Inner projections for two charged anyons with statistics parameter 1/5 in a trap

Two anyons in a plane gain the phase exp(iπα), α = 1/5, on exchange, and their wavefunction vanishes at contact. They have H = ½(p₁² + p₂² + r₁² + r₂²) + V in oscillator units, with V = 2/r at distance r. E is the third level with relative angular momentum −2 + α and an unexcited centre of mass.

Bounds are rounded outwards (lower ones down, upper ones up). Gaps come from the printed numbers.

Write the state as f(r) times the free r^(9/5) exp(−r²/4). On f, H = 19/5 + K + V, and means ⟨…⟩ have the weight r^(23/5) exp(−r²/2). Here Krᵏ = k rᵏ − k(k + 18/5) rᵏ⁻², so Kr = −(23/5)/r + r, Kr² = −56/5 + 2r², Kr³ = −(99/5)r + 3r³ and Kr⁴ = −(152/5)r² + 4r⁴. Its levels are 0, 2, 4, 6, 8, … ⟨Krᵏ⟩ = 0 and ⟨r⟩ = μ = √2 Γ(33/10)/Γ(14/5) ≈ 2.263629 give ⟨r⁻¹⟩ = (5/23)μ, ⟨r²⟩ = 28/5, ⟨r³⟩ = (33/5)μ, ⟨r⁴⟩ = 1064/25, ⟨r⁵⟩ = (1419/25)μ, ⟨r⁶⟩ = 51072/125, ⟨r⁷⟩ = (75207/125)μ, ⟨r⁸⟩ = 2962176/625 and ⟨r⁹⟩ = (4738041/625)μ.

Schwarz's inequality gives V ≥ |g⟩⟨g|/⟨g²/V⟩ for any g. Choosing g = (K − ε)f makes this weaker repulsion solvable: it lifts as many of K's levels above ε as the quadratic form G = ⟨fg⟩ + ⟨g²/V⟩ has negative directions. Try f = 1 − (5/14)r² + (25/1064)r⁴, with Kf = 4 − (10/7)r² + (25/266)r⁴ and 1/V = r/2:
⟨f²⟩ = ⟨1 − (5/7)r² + (325/1862)r⁴ − (125/7448)r⁶ + (625/1132096)r⁸⟩ = 1 − 4 + 52/7 − 48/7 + 348/133 = 25/133
⟨rf²⟩ = ⟨r − (5/7)r³ + (325/1862)r⁵ − (125/7448)r⁷ + (625/1132096)r⁹⟩ = μ − (33/7)μ + (18447/1862)μ − (75207/7448)μ + (676863/161728)μ = (317425/1132096)μ.
So G ≈ 0.31735(ε − 4)² − 0.18797(ε − 4), negative from 4.000 to 4.592. Hence E − 19/5 ≥ 4.592.

At ε = 4.808, one of three levels must be lifted:
f = 1 − 0.07794r + 0.1752r² − 0.3349r³ + 0.07583r⁴
g ≈ 0.358524/r − 6.77024 + 6.92782r − 2.79719r² + 0.605499r³ − 0.0612706r⁴ (used unrounded)
⟨fg⟩ ≈ −0.297848
⟨g²/V⟩ ≈ 0.297640.
G ≈ −0.000208 < 0, so E − 19/5 ≥ 4.808. Bazley's projection on 3, 4, 8, 16 and 32 of K's eigenfunctions gives 4.698, 4.771, 4.8064, 4.8114 and 4.81242.

Building f from the first n of 1, r, r², …, with Rayleigh–Ritz in the same, encloses E − 19/5. Gaps are relative to V's shift of this level, about 0.813.
n | lower | upper | gap | time
6 | 4.8126471 | 4.8126491 | 0.00025% | 20 ms
8 | 4.81264885025 | 4.81264885052 | 3.3×10⁻⁸% | 30 ms
So 8.61264885025 ≤ E ≤ 8.61264885052.